Lowest level of a hexomino with free, hard and attractive walls

A · ·
B C D
E · F

In the union of these 6 unit squares, a particle has the energy ∫|∇ψ|² + ∮αψ², so that ∂ψ/∂n + αψ = 0 on the boundary. Here α = −1 along the right of A and the bottom of F; α = ∞ (hard, ψ = 0) along the top of A, the bottom of C and the left of F; and α = 0 (free, or Neumann) on every other wall. Bound the lowest eigenvalue λ, in the continuum, and decide its sign. Which shared edges matter most to the lower bound?

Bounds are rounded outwards (lower ones down, upper ones up). Gaps and losses come from the printed numbers.

Along a straight run of squares, the energy per unit probability is at least the lowest level of an interval with the same length and end coefficients.

direction | runs | length | α at the ends | level ≥
along x | A | 1 | −1, 0 | −1.440
along x | BCD | 3 | 0, 0 | 0
along x | E | 1 | 0, 0 | 0
along x | F | 1 | 0, ∞ | 2.467
along y | ABE | 3 | 0, ∞ | 0.274
along y | C | 1 | 0, ∞ | 2.467
along y | DF | 2 | −1, 0 | −1.067

No square's two runs are cheaper than A's, so slicing gives λ ≥ −1.166.

From above, try a piecewise bilinear ψ with these corner values:

 0  0  ·  ·
 7  8  4  3
14  0  0  3
15 17  0  4

Summed over A to F, ∫|∇ψ|² = (340 + 480 + 256 + 46 + 958 + 76)/6 = 1078/3 and ∫ψ² = (676 + 2076 + 448 + 244 + 5176 + 148)/36 = 2192/9. The integral of ψ² is 80/3 where α = −1. So λ ≤ 1497/1096 ≤ 1.366.

Hersch's method gives each shared edge its own number p, and adds p∫ψ² over that edge to the energy on one side and −p∫ψ² on the other, which changes nothing in total. Each square then separates into intervals with these Robin coefficients at their ends (α at walls), and λ is at least the lowest square's level. The table gives each interval's two coefficients and its ground state, with rounded constants and coordinates measured within the square, and adds up the exact levels, each rounded down.

square | x ends: ground state | y ends: ground state | level ≥
A | (0, −1): cosh(1.20x) | (−0.2, ∞): sin(1.43(1−y)) | −1.440 + 2.050 = 0.610
B | (0, 1.3): cos(0.943x) | (−0.5, 0.2): cosh(0.666(1−y) + 0.31) | 0.889 − 0.444 = 0.445
C | (−1.3, 0.1): cosh(1.43(1−x) + 0.070) | (∞, 0): sin(πy/2) | −2.059 + 2.467 = 0.408
D | (−0.1, 0): cosh(0.322(1−x)) | (0.7, 0): cos(0.751(1−y)) | −0.104 + 0.563 = 0.459
E | (0, 0): 1 | (0, 0.5): cos(0.653y) | 0.426
F | (∞, 0): sin(πx/2) | (−1, −0.7): cosh(1.42(1−y) − 0.54) | 2.467 − 2.012 = 0.455

Hence λ ≥ 0.408, set by C. Subdividing tightens this. Each row below uses the optimal p on its grid for the lower bound, and Rayleigh–Ritz with piecewise biquadratic functions for the upper one. The best trial state's kinetic energy is 0.883. Graded parts grow as 1:3:5:… from both ends.

parts per side | numbers p | functions | lower | upper | gap/kinetic energy | time
1 | 5 | 31 | 0.447 | 0.901 | 51% | 7 ms
2 equal | 34 | 111 | 0.533 | 0.827 | 33% | 10 ms
4 graded | 164 | 415 | 0.626 | 0.762 | 15% | 20 ms
8 graded | 712 | 1599 | 0.678 | 0.737 | 6.7% | 70 ms
16 graded | 2960 | 6271 | 0.702 | 0.728 | 2.9% | 0.3 s

The attraction is too weak to pull λ below zero, which the printed certificate is the first to prove.

The undivided squares give 0.4477 with optimal p. Here one edge at a time is held at p = 0, a plain Neumann cut, and the others are re-optimized.

edge | size of its best p | λ ≥ | loss
B–E | 0.53 | −0.0001 | 0.4478
B–C | 1.29 | 0.1567 | 0.2910
A–B | 0.27 | 0.3847 | 0.0630
D–F | 0.71 | 0.4249 | 0.0228
C–D | 0.12 | 0.4448 | 0.0029

The largest p, 1.29 at B–C, isn't the most needed: its two squares hold 29% of the best trial state, and those of B–E hold 83%.